Ground-state bootstrap of three planar rotors with ferromagnetic coupling

The angles φⱼ have period 2π, and nⱼ = −i ∂/∂φⱼ has no cut-off. H = n₁² + 2n₂² + n₃² + V, with
  V = −0.5 cos(φ₁ − φ₃) − 0.5 cos(φ₂ − φ₃) − cos 2φ₃.
Bound the ground energy E₀ on both sides.

Bounds are rounded outwards (lower ones down, upper ones up). Gaps and growth factors come from the printed numbers.

The ground state is invariant under (φ₁, φ₂, φ₃) → (−φ₁, −φ₂, −φ₃) and (φ₁, φ₂, φ₃) → (φ₁ + π, φ₂ + π, φ₃ + π). For an angle θ, write i[H, θ] = 2κm with [θ, m] = i, and V′ = i[m, V]. The stationarity of m sin tθ is the recursion 2κt⟨m cos tθ m⟩ = ⟨V′ sin tθ⟩ − ½κt³⟨cos tθ⟩. For instance, at t = 1:
  θ = φ₁ − φ₃: κ = 2, m = 0.5n₁ − 0.5n₃, V′ = 0.5 sin(φ₁ − φ₃) + 0.25 sin(φ₂ − φ₃) − sin 2φ₃
    ⟨m cos θ m⟩ = (2 + 4⟨cos(φ₁ + φ₃)⟩ − 8⟨cos(φ₁ − φ₃)⟩ + ⟨cos(φ₁ − φ₂)⟩ − 2⟨cos(2φ₁ − 2φ₃)⟩ − ⟨cos(φ₁ + φ₂ − 2φ₃)⟩ − 4⟨cos(φ₁ − 3φ₃)⟩)/32
  θ = φ₂ − φ₃: κ = 3, m = (2n₂ − n₃)/3, V′ = (sin(φ₁ − φ₃) + 3 sin(φ₂ − φ₃) − 4 sin 2φ₃)/6
    ⟨m cos θ m⟩ = (3 + ⟨cos(φ₁ − φ₂)⟩ + 4⟨cos(φ₂ + φ₃)⟩ − 18⟨cos(φ₂ − φ₃)⟩ − ⟨cos(φ₁ + φ₂ − 2φ₃)⟩ − 3⟨cos(2φ₂ − 2φ₃)⟩ − 4⟨cos(φ₂ − 3φ₃)⟩)/72
  θ = 2φ₃: κ = 4, m = 0.5n₃, V′ = −0.25 sin(φ₁ − φ₃) − 0.25 sin(φ₂ − φ₃) + sin 2φ₃
    ⟨m cos θ m⟩ = (4 + ⟨cos(φ₁ + φ₃)⟩ + ⟨cos(φ₂ + φ₃)⟩ − 16⟨cos 2φ₃⟩ − ⟨cos(φ₁ − 3φ₃)⟩ − ⟨cos(φ₂ − 3φ₃)⟩ − 4⟨cos 4φ₃⟩)/64

For a real periodic F, H is the local energy ε = (H exp F)/exp F plus a positive form in the operators ∂ⱼ − ∂ⱼF. Take
  F = 0.18 cos(φ₁ − φ₃) + 0.13 cos(φ₂ − φ₃) + 0.18 cos 2φ₃
  ∂₁F = −0.18 sin(φ₁ − φ₃)
  ∂₂F = −0.13 sin(φ₂ − φ₃)
  ∂₃F = 0.18 sin(φ₁ − φ₃) + 0.13 sin(φ₂ − φ₃) − 0.36 sin 2φ₃
  ε = −0.12255 − 0.0648 cos(φ₁ + φ₃) − 0.14 cos(φ₁ − φ₃) − 0.0234 cos(φ₁ − φ₂) − 0.0468 cos(φ₂ + φ₃) − 0.11 cos(φ₂ − φ₃) − 0.28 cos 2φ₃ + 0.0324 cos(2φ₁ − 2φ₃) + 0.0234 cos(φ₁ + φ₂ − 2φ₃) + 0.0648 cos(φ₁ − 3φ₃) + 0.02535 cos(2φ₂ − 2φ₃) + 0.0468 cos(φ₂ − 3φ₃) + 0.0648 cos 4φ₃
A sum of squares proves ε ≥ −0.66, so E₀ ≥ −0.66.

At level L, an operator O combines products of up to L of V's exponentials, and of up to L − 1 with one nⱼ. Every state has ⟨O†O⟩ ≥ 0, and the ground state is stationary and has ⟨O†[H, O]⟩ ≥ 0 too. The least and greatest ⟨H⟩ that they allow bound E₀, by exactly checked semidefinite duals. The gap is from the lower bound to the best trial energy, relative to the energy gained from V, −E₀ ≈ 0.229.

L | operators | lower, from ⟨O†O⟩ alone | lower | upper | gap | seconds
1 | 10 | −0.449 | −0.290 | none | 0.26 | 0.1
2 | 46 | −0.2349 | −0.23016 | 3.253 | 0.0031 | 2

Trial states give E₀ ≤ −0.121 (a product state) and E₀ ≤ −0.22944 (all |nⱼ| ≤ 9). With constraints left out at level 2:

restriction | lower | distance from the best trial energy grows by
no exponential multiplies an nⱼ | −0.2373 | ×11
only multiples of one term's angle | −0.2335 | ×5.6
⟨O†[H, O]⟩ ≥ 0 only at level 1, stationarity kept | −0.2332 | ×5.2
no new operator uses φ₂ − φ₃ | −0.2390 | ×13
no new operator uses 2φ₃ | −0.252 | ×31

The constraints bound other means too. The last two columns are uncertified.

mean of | certified at level 2, with ⟨H⟩ ≤ the trial energy | an optimum of ⟨O†O⟩ ≥ 0 at level 1 | product state
cos(φ₁ − φ₃) | [0.244, 0.268] | 0.43 | 0 within 10⁻⁴
cos(φ₂ − φ₃) | [0.165, 0.177] | 0.32 | 0 within 10⁻⁴
cos 2φ₃ | [0.242, 0.259] | 0.40 | 0.24
n₁² | [0.0325, 0.0397] | 0.069 | 0 within 10⁻⁴
n₁n₂ | [−0.0010, 0.0002] | −0.0012 | 0 within 10⁻⁴
n₃² | [0.159, 0.178] | 0.19 | 0.12